Two strictly correlated electrons in a dot of 7 squares

In the continuous plane, the density ρ is constant on unit squares, listed with their lowest corners: A (1,0) 0.15, B (0,1) 0.1, C (2,1) 0.6, D (3,1) 0.2, E (1,2) 0.35, F (2,2) 0.45, G (3,2) 0.15. Pairs at distance d repel with w = 1/d. V is the least mean repulsion of any plan, a joint distribution of the 2 positions with density ρ.

Bounds on V are rounded outwards (lower ones down, upper ones up). Gaps come from the printed numbers.

With ∫rρ = (4.65, 3.8) and ∫r²ρ ≈ 20.33, the mean d² of a pair is at most about 2(20.33 − 36.06/2) = 4.60, which would need a fixed centre of mass. As w is falling and convex in d², V ≥ 0.466.

A plan on cell centres becomes a continuous one, with the same distances, when all particles slide together across their cells. This one gives V ≤ 0.660:
probability | cells | d² | repulsion, rounded
0.15 | AF | 5 | 0.447
0.05 | BC | 4 | 0.500
0.05 | BF | 5 | 0.447
0.35 | CE | 2 | 0.707
0.05 | CF | 1 | 1.000
0.15 | CG | 2 | 0.707
0.2 | DF | 2 | 0.707

For a lower bound, take any plan and round each coordinate up or down at random, independently and without bias, to a mesh of spacing h. That adds a variance of h²/6 on average, so if w″ ≤ κ the repulsion rises by at most κh²/6 for each pair and axis, or κh²/3 in all. Lowering 1/d to (3c² − d²)/(2c³) for d < c makes κ = 2/c³. Whatever the plan, each cell's weight goes equally to its corners, giving node occupations m. So for any potential u on the nodes, the rounded plan costs at least the mesh bound, Σmu + min(repulsion − Σu), minimized over all their configurations. For h = 1 and c = 1.9, with an optimal u rounded:
y = 0, x = 1, 2: m = 0.0375, 0.0375; u = 0.037, 0.111
y = 1, x = 0, 1, 2, 3, 4: m = 0.025, 0.0625, 0.1875, 0.2, 0.05; u = 0, 0.131, 0.287, 0.234, 0.058
y = 2, x = 0, 1, 2, 3, 4: m = 0.025, 0.1125, 0.35, 0.35, 0.0875; u = 0.017, 0.184, 0.4, 0.327, 0.111
y = 3, x = 1, 2, 3, 4: m = 0.0875, 0.2, 0.15, 0.0375; u = 0.131, 0.225, 0.172, 0.058
Rounded down, Σmu is 0.4869 and the minimum is −0.012, with particles at (2, 1) and (2, 3).

Finer meshes, with upper bounds from sliding plans across cells of side h (the best of which stands for V in gap/V), give
h | nodes | c | mesh bound | κh²/3, rounded up | V ≥ | V ≤ | gap/V | time
1 | 16 | 1.9 | 0.474 | 0.098 | 0.376 | 0.660 | 53% | 0.02 s
1/2 | 46 | 1.8 | 0.514 | 0.029 | 0.485 | 0.558 | 14% | 0.02 s
1/3 | 90 | 1.8 | 0.520 | 0.013 | 0.507 | 0.545 | 7.1% | 0.03 s
1/4 | 148 | 1.7 | 0.5278 | 0.0085 | 0.5193 | 0.5414 | 4.1% | 0.06 s
1/6 | 306 | 1.7 | 0.5296 | 0.0038 | 0.5258 | 0.5383 | 2.3% | 0.2 s
1/8 | 520 | 1.7 | 0.5300 | 0.0022 | 0.5278 | 0.5372 | 1.7% | 0.6 s

Averages over the finest plan (uncertified):
one electron in | its partner's position | distance
A, around (1.5, 0.5) | (2.6, 2.3) | 2.2
B, around (0.5, 1.5) | (2.7, 2.0) | 2.3
C, around (2.5, 1.5) | (2.2, 2.5) | 1.8
D, around (3.5, 1.5) | (1.9, 2.3) | 1.9
E, around (1.5, 2.5) | (3.0, 1.6) | 1.8
F, around (2.5, 2.5) | (2.1, 1.0) | 1.9
G, around (3.5, 2.5) | (2.0, 1.7) | 1.8